Electron capture from Li²⁺ (n = 2) into Na¹⁰⁺ (n = 6)

An electron in ℝ³ has H = −½Δ − 11/r_A − 3/r_B in atomic units, with A and B fixed R apart. In ξ = (r_A+r_B)/R and η = (r_B−r_A)/R, the level 6hπ of NaLi¹³⁺ has axial angular momentum m = 1, no node in ξ and 4 nodes in η, and 7iπ has one more in η (the names are those of the united atom). How close do their energies E come for 10 ≤ R ≤ 15?

Bounds are rounded outwards (lower ones down, upper ones up). Percentages and the tables' bounds on the gap come from the printed numbers.

A's n = 6 parabolic state with n₁ = 0, n₂ = 4 has E ≈ −121/72 − 3/R − 108/(11R²) − 3294/(121R³), and B's n = 2 state with n₂ = 0 has E ≈ −9/8 − 11/R + 22/(3R³). To order 1/R these uncertified curves meet at 8/(5/9) = 14.4, and with all their terms at 12.6. Their combinations have 4 + 0 = 4 or 5 nodes in η.

With E = −2p²/R², 2r_Ar_B(H−E) is the sum of X = −∂(ξ²−1)∂ + 1/(ξ²−1) + p²(ξ²−1) − 14Rξ on ξ > 1 and Y = −∂(1−η²)∂ + 1/(1−η²) + p²(1−η²) − 8Rη on |η| < 1. Both levels use X's lowest eigenvalue α, with Y's fifth or sixth β. Those never coincide, so 6hπ and 7iπ can't cross. As α + β grows with p and vanishes at a level, the level is above a trial energy exactly when α + β > 0 there. On Laguerre and Legendre series, X and Y are diagonal plus a sum of squares. Dropping the squares beyond a cut gives exact floors under α and β, and zeroing the coefficients beyond it gives ceilings.
At R = 12.59 and p = 12.59, 6hπ has α ≤ −139.31 and β ≤ 139.29, so α + β ≤ −0.02, and 7iπ has α ≥ −139.32 and β ≥ 139.35, so α + β ≥ 0.03. In Y, 158.5(1−η²) − 100.7η crests at η = −0.32 with the value 174.5, 35.2 above 6hπ's β ≈ 139.3, so the electron has to tunnel from B to A.

At 12.59, cuts at N Laguerre and L Legendre terms give:
N | L | 6hπ | 7iπ | apart by at least | time
2 | 15 | [−2.14, −1.99] | [−2.03, −1.96] | overlap | 20 ms
2 | 17 | [−2.035, −1.998] | [−2.029, −1.995] | overlap | 20 ms
3 | 19 | [−2.00150, −2.00058] | [−1.99958, −1.99895] | 0.001 | 20 ms
3 | 21 | [−2.00085, −2.00067] | [−1.99922, −1.99903] | 0.00145 | 20 ms
4 | 21 | [−2.00071, −2.00068] | [−1.99907, −1.99904] | 0.00161 | 20 ms
4 | 24 | [−2.00069, −2.00068] | [−1.99906, −1.99905] | 0.00162 | 20 ms

From 10 to 15 the two trade places. The last column has each one's probability (uncertified) of being on B's side of the crest in Y's potential.
R | 6hπ | 7iπ | gap ≤ | on B
10 | [−2.24, −2.23] | [−2.13, −2.12] | 0.12 | 0.98, 0.03
12.5 | [−2.0065, −2.0064] | [−2.0028, −2.0027] | 0.0038 | 0.93, 0.07
12.55 | [−2.0031, −2.0030] | [−2.0009, −2.0008] | 0.0023 | 0.81, 0.19
12.59 | [−2.000686, −2.000685] | [−1.999052, −1.999051] | 0.00164 | 0.47, 0.53
12.62 | [−1.9993, −1.9992] | [−1.9974, −1.9973] | 0.0020 | 0.20, 0.80
12.7 | [−1.9964, −1.9963] | [−1.9921, −1.9920] | 0.0044 | 0.03, 0.97
15 | [−1.935, −1.934] | [−1.859, −1.858] | 0.077 | <0.01, >0.99

A table says nothing between its rows, but the product RE falls as R grows, by the virial theorem. So on a stretch [x, y] the gap is at least (y × 7iπ's floor at y − x × 6hπ's ceiling at x)/y. For instance,
on [14.45, 15], (14.45×1.947 − 15×1.859)/15 ≥ 0.0166;
on [14.03, 14.45], (14.03×1.957 − 14.45×1.887)/14.45 ≥ 0.0131;
on [13.71, 14.03], (13.71×1.965 − 14.03×1.91)/14.03 ≥ 0.0101;
on [12.5931, 12.5978], (12.5931×2.00052 − 12.5978×1.99864)/12.5978 ≥ 0.00113;
on [12.5884, 12.5931], (12.5884×2.00076 − 12.5931×1.99889)/12.5931 ≥ 0.00112;
on [12.5837, 12.5884], (12.5837×2.00102 − 12.5884×1.99914)/12.5884 ≥ 0.00113;
on [10.31, 10.84], (10.31×2.196 − 10.84×2.074)/10.84 ≥ 0.0146;
on [10, 10.31], (10×2.231 − 10.31×2.104)/10.31 ≥ 0.0599.
49 stretches prove a gap of at least 0.00100, 84 stretches (1.3 s) prove 0.00150, and 168 stretches (2.8 s) prove 0.00161. So the least gap is in [0.00161, 0.00164], which fixes it to 1.9%; its top end is 0.15% of Li²⁺'s n = 2 binding energy.

The slopes of the two series differ by 8/R² − 19.6/R³ − 104/R⁴ = 0.0365 at R = 12.6. With that, Landau–Zener theory (no bound) gives even odds of capture in one passage at the radial speed π(0.00164)²/(2 ln 2 × 0.0365) = 0.00017.